An off-centre donor in a parabolic dot

The confinement has ω_x = 1, ω_y = 1 and ω_z = 2. In effective atomic units and without spin, H = ½p² + ½(x − 2)² + ½y² + 2z² − 1/r. Enclose E, the lowest level with odd parity under y → −y and even parity under z → −z, in the 3D continuum.

Bounds, including intermediate ones, are rounded outwards (lower ones down, upper ones up). Gaps and percentages come from the printed numbers.

Expanded, H = H₀ − 1/r with H₀ = ½p² + ½ρ² + 2z² − 2x + 2, where ρ² = x² + y². Its normal modes have Ω = 1 along x; Ω = 1 along y, with one quantum of 1 for the odd parity; Ω = 2 along z. So its spectrum in the sector starts at E₀ = 3.

Dropping the harmonic terms leaves the Coulomb level n = 2, so E ≥ −1/8. Giving 0.13p² to the attraction puts its level n = 2 at −0.125/0.26. Then H₀ − 0.13p² starts at 3·√0.74 ≥ 2.5806. Together, E ≥ 2.0998. From above, the trial function r e^(−λr) with nℓ, abs(m) = 2p, 1 has ⟨H⟩ = 0.5λ² − 0.5λ + 2 + 6/λ², and λ = 2 gives E ≤ 4.5.

To prove E ≥ ε, show that H − ε has no negative eigenvalue. For a share t of the kinetic energy, write H − ε = [t(p² + λ²)/2 − 1/r] + W. The bracket is diagonal in the Sturmians, which are Coulomb functions with the common exponent λ and ⟨1/r⟩ = 1. Its entries are tλn − 1, with n = radial nodes + ℓ + 1, so only the first few are negative. If W ≥ 0, then W ≥ WP(PWP)⁻¹PW for any projector P (Aronszajn), and with P on a few Sturmians that leaves a finite matrix. For one function φ, with w = ⟨s, Wφ⟩ on each Sturmian s, the determinant changes sign, so that one negative eigenvalue is lifted, if ⟨φ, Wφ⟩ + Σw²/(tλn − 1) < 0. Sturmians left out of a table have w = 0.

Take t = 0.143, λ = 2.5 and ε = 2.33. Then H₀ − 0.0715p² starts at 3·√0.857 ≥ 2.7772. That is at least ε + tλ²/2 = 2.776875, so W ≥ 0. For the single Sturmian φ with nℓ, abs(m) = 2p, 1,
  Wφ = [4.285/r − 3.455 + ½ρ² + 2z² − 2x]φ.
The table has each operator's element between s and φ at λ = 1. By scaling, w is their sum with the weights −3.455/2.5 = −1.382, 0.5/2.5³ = 0.032, 2/2.5³ = 0.128 and −2/2.5² = −0.32, plus 4.285 for s = φ.
s (nℓ, abs(m)) | overlap | ρ² | z² | x | w | tλn − 1 | w²/(tλn − 1)
2p, 1 | 2 | 12 | 3 | 0 | 2.289 | −0.285 | −18.38
3p, 1 | −1 | −18 | −9/2 | 0 | 0.2300 | 0.0725 | 0.7297
3d, 2 | 0 | 0 | 0 | −3 | 0.9600 | 0.0725 | 12.71
4p, 1 | 0 | 18√10/5 | 9√10/10 | 0 | 0.7286 | 0.43 | 1.235
4d, 2 | 0 | 0 | 0 | √6/2 | −0.3919 | 0.43 | 0.3572
4f, 1 | 0 | −8√15/5 | 8√15/5 | 0 | 0.5949 | 0.43 | 0.8230
5p, 1 | 0 | −6√5/5 | −3√5/10 | 0 | −0.1717 | 0.7875 | 0.03744
5f, 1 | 0 | 2√30/5 | −2√30/5 | 0 | −0.2103 | 0.7875 | 0.05616
The last column and ⟨φ, Wφ⟩ = 2.289 add up to −0.14 < 0. That lifts the bracket's only negative entry, so E ≥ 2.33.

Now P takes all Sturmians with n ≤ N. The upper bound is Rayleigh–Ritz's in the same shells, with its own λ, and both are checked in interval arithmetic.
N | functions | λ | t | lower | upper | gap/binding | seconds, given λ
2 | 1 | 2.4 | 0.151 | 2.32 | 4.5 | 4.6 | 0.01
3 | 3 | 2.7 | 0.114 | 2.40 | 3.7 | 2.8 | 0.02
4 | 7 | 2.7 | 0.103 | 2.465 | 3.17 | 1.5 | 0.02
6 | 22 | 3 | 0.0804 | 2.514 | 2.70 | 0.40 | 0.03
8 | 50 | 3 | 0.0784 | 2.5264 | 2.566 | 0.084 | 0.04
11 | 125 | 4 | 0.0494 | 2.52976 | 2.5329 | 0.0067 | 0.1
15 | 308 | 4 | 0.04934 | 2.530291 | 2.530351 | 1.3e-4 | 1
18 | 525 | 6 | 0.02407 | 2.530269 | 2.530316 | 1.0e-4 | 3
λ and t are only roughly tuned in each row, so a row can do worse than an earlier bound. The binding energy obeys 0.469684 ≤ E₀ − E ≤ 0.469709, and relative gaps use its lower end. The earlier lower bounds fall short of the best upper one by 565% (free atom), 92% (shared kinetic energy) and 43% (one-function projection).

Keeping only the lowest angular momenta, at N = 15 and the same λ, with t searched afresh:
max ℓ | its weight in ψ at N = 18 (uncertified) | lower | upper
1 | 0.2164 | 2.18 | 4.3
2 | 0.3318 | 2.37 | 3.51
3 | 0.2447 | 2.466 | 3.05
4 | 0.1251 | 2.503 | 2.80
5 | 0.0522 | 2.519 | 2.66

The best Ritz function's moments (uncertified), with the first trial's in brackets, are ⟨1/r⟩ ≈ 0.494 (1.00), ⟨x²⟩ ≈ 3.78 (0.375), ⟨y²⟩ ≈ 1.42 (1.13), ⟨z²⟩ ≈ 0.246 (0.375) and ⟨x⟩ ≈ 1.80 (0).

Other levels, bounded the same way:
sector | level | lower | upper | level − E ≥ | ≤
even in y, even in z | 1 | 1.41532 | 1.41536 | −1.11500 | −1.11493
even in y, odd in z | 1 | 3.49848 | 3.49870 | 0.96816 | 0.96841
odd in y, odd in z | 1 | 4.56251 | 4.56280 | 2.03219 | 2.03251

Varying the offset, which leaves E₀ the same:
offset | binding at least | at most
0.2 | 0.83374 | 0.83375
1.2 | 0.65667 | 0.65669
2 | 0.46968 | 0.46971
2.6 | 0.37090 | 0.37140